Counting the bound states of a Hulthén potential with exponential terms

(a) A particle in three dimensions has H = −∇² + V with V = −1/(e^r − 1) − 2e^(−r) + 4e^(−2r) (ħ²/2m = 1). How many levels E₀ < E₁ < … lie below the continuum among s states? Also enclose the highest of them.
(b) As in (a), with V = −2/(e^r − 1) − 2e^(−r) + 4e^(−2r).
(c) As in (a), with V = −6/(e^r − 1) − 2e^(−r) + 4e^(−2r).

Bounds are rounded outwards (lower ones down, upper ones up). Gaps and percentages come from the rounded numbers as printed.

(a) All levels below are those among s states. On u = rψ, with u(0) = 0, H acts as −u″ + Vu. Put z = 1 − e^(−r) ∈ (0, 1), so that z′ = 1 − z and V = −1/z + 3 − 6z + 4z². The continuum starts at 0, which is also the min–max value of any level that doesn't exist.

The Hulthén potential V₀ = −3/z has levels eₙ = −(3 + (n + 1)²)²/(2n + 2)² while (n + 1)² < 3, and a continuum from −3. Since
  z(V − V₀ − 3) = 2 − 6z² + 4z³ = (1 − z)²(2 + 4z) ≥ 0
min–max gives E₁ ≥ −3 + 3 = 0. So there is at most one level among s states.

Take u = (1 + 4z/5)φ with φ = z e^(−r/5), so that u′/φ = 1/z + 2/5 − 44z/25. Averaging over the normalized φ², ⟨zⁿ⁺¹⟩/⟨zⁿ⟩ = 5(n + 3)/(5n + 17), so ⟨1/z²⟩ = 42/25, ⟨1/z⟩ = 6/5, ⟨z⟩ = 15/17, ⟨z²⟩ = 150/187, ⟨z³⟩ = 1250/1683 and ⟨z⁴⟩ = 3125/4488. Then
  norm = ⟨1 + 8z/5 + 16z²/25⟩ = 1 + 24/17 + 96/187 = 547/187
  kinetic = ⟨1/z² + 4/(5z) − 84/25 − 176z/125 + 1936z²/625⟩ = 42/25 + 24/25 − 84/25 − 528/425 + 1056/425 = 222/425
  potential = ⟨−1/z + 7/5 − 46z/25 − 92z²/25 + 64z³/25 + 64z⁴/25⟩ = −6/5 + 7/5 − 138/85 − 552/187 + 3200/1683 + 1000/561 = −529/765
and E₀ ≤ (222/425 − 529/765)/(547/187) < −0.0578. That is below 0, so the count among s states is exactly one.

For real W(r), integrating ‖u′ + Wu‖² by parts gives H = A†A + U, with A = d/dr + W and U = V + W′ − W² (it is enough to treat u that vanish near r = 0). As A†A ≥ 0, E₀ ≥ inf U, and a number lies under U if the difference can be written with no negative term. With W = a/z + bz, U = −(a² + a)/z² + (a − 1)/z − 2ab + b + 3 − (b + 6)z + (4 − b²)z², and inf U is largest near a = −0.754 and b = 1.02. For W = z − 3/(4z),
  W′ = 3/(4z²) − 3/(4z) + 1 − z and W² = 9/(16z²) − 3/2 + z²
  U = 3/(16z²) − 7/(4z) + 11/2 − 7z + 3z²
  z²(U + 1/12) = 3/16 − 7z/4 + 67z²/12 − 7z³ + 3z⁴ = 3(z² − 7z/6 + 1/4)² ≥ 0
so E₀ ≥ −1/12 > −0.0834.

So −0.0834 ≤ E₀ ≤ −0.0578, a gap of 43% of its binding energy. Numerically (uncertified) E₀ ≈ −0.05916. On the same scale the lower bound misses it by 41%, and the upper by 2.3%.

(b) Put z = 1 − e^(−r) ∈ (0, 1), so that z′ = 1 − z and V = −2/z + 4 − 6z + 4z².

The Hulthén potential V₀ = −4/z has levels eₙ = −(4 + (n + 1)²)²/(2n + 2)² while (n + 1)² < 4, and a continuum from −4. Since
  z(V − V₀ − 4) = 2 − 6z² + 4z³ = (1 − z)²(2 + 4z) ≥ 0
min–max gives E₁ ≥ −4 + 4 = 0. So there is at most one level among s states.

The state u = z e^(−ar) has ⟨zⁿ⁺¹⟩/⟨zⁿ⟩ = (n + 3)/(2a + n + 3), and kinetic energy a(a + 1). So ⟨H⟩ = a(a + 1) − 2(a + 1) + 4 − 18/(2a + 3) + 24/((a + 2)(2a + 3)), which has a minimum near a = 0.467, and a = 1/2 gives E₀ ≤ 3/4 − 3 + 4 − 9/2 + 12/5 = −7/20 = −0.35. That is below 0, so the count among s states is exactly one.

With W = a/z + b, U = −(a² + a)/z² + (−2ab + a − 2)/z + 4 − b² − 6z + 4z², and inf U is largest near a = −0.997 and b = 1.42. For W = 3/2 − 1/z,
  W′ = 1/z² − 1/z and W² = 1/z² − 3/z + 9/4
  U = 7/4 − 6z + 4z²
  U + 1/2 = 9/4 − 6z + 4z² = 4(z − 3/4)² ≥ 0
so E₀ ≥ −1/2 = −0.5.

So −0.500 ≤ E₀ ≤ −0.350, a gap of 42% of its binding energy. Numerically (uncertified) E₀ ≈ −0.3577. On the same scale the lower bound misses it by 40%, and the upper by 2.2%.

(c) Put z = 1 − e^(−r) ∈ (0, 1), so that z′ = 1 − z and V = −6/z + 8 − 6z + 4z².

The Hulthén potential V₀ = −9/z has levels eₙ = −(9 + (n + 1)²)²/(2n + 2)² while (n + 1)² < 9, and a continuum from −9. Since
  z(V − V₀ − 9) = 3 − z − 6z² + 4z³ = (1 − z)[(1 − z)(2 + 4z) + 1] ≥ 0
min–max gives E₂ ≥ −9 + 9 = 0. So there are at most two levels among s states.

Take φ = z e^(−r/2) and the orthogonal χ = (z − 3/4)φ. Matrix elements are taken as (g, Hh) = ∫(g′h′ + Vgh). Averaging over the normalized φ², ⟨zⁿ⁺¹⟩/⟨zⁿ⟩ = (n + 3)/(n + 4), so ⟨1/z²⟩ = 3, ⟨1/z⟩ = 3/2, ⟨z⟩ = 3/4, ⟨z²⟩ = 3/5, ⟨z³⟩ = 1/2 and ⟨z⁴⟩ = 3/7. Then
  (φ, Hφ) = ⟨1/z² − 9/z + 41/4 − 6z + 4z²⟩ = 3 − 27/2 + 41/4 − 9/2 + 12/5 = −47/20
  (φ, Hχ) = ⟨−3/(4z²) + 35/(4z) − 307/16 + 65z/4 − 9z² + 4z³⟩ = −9/4 + 105/8 − 307/16 + 195/16 − 27/5 + 2 = 19/40
  (χ, Hχ) = ⟨9/(16z²) − 129/(16z) + 1729/64 − 37z + 51z²/2 − 12z³ + 4z⁴⟩ = 27/16 − 387/32 + 1729/64 − 111/4 + 153/10 − 6 + 12/7 = −283/2240
  ‖χ‖² = ⟨9/16 − 3z/2 + z²⟩ = 9/16 − 9/8 + 3/5 = 3/80
The Ritz values solve (E + 47/20)(E + 283/84) = 361/60, so E₀ ≤ −1201/420 − √((107/210)² + 361/60) < −5.364 and E₁ ≤ −1201/420 + √((107/210)² + 361/60) < −0.354. That is below 0, so the count among s states is exactly two.

The Hulthén potential V₀ = −6/z has levels eₙ = −(6 + (n + 1)²)²/(2n + 2)² while (n + 1)² < 6, and a continuum from −6. Since
  V − V₀ − 23/4 = 9/4 − 6z + 4z² = 4(z − 3/4)² ≥ 0
min–max gives E₁ ≥ −25/4 + 23/4 = −1/2.

So −0.500 ≤ E₁ ≤ −0.354, a gap of 41% of its binding energy. Numerically (uncertified) E₁ ≈ −0.3581. On the same scale the lower bound misses it by 40%, and the upper by 1.1%.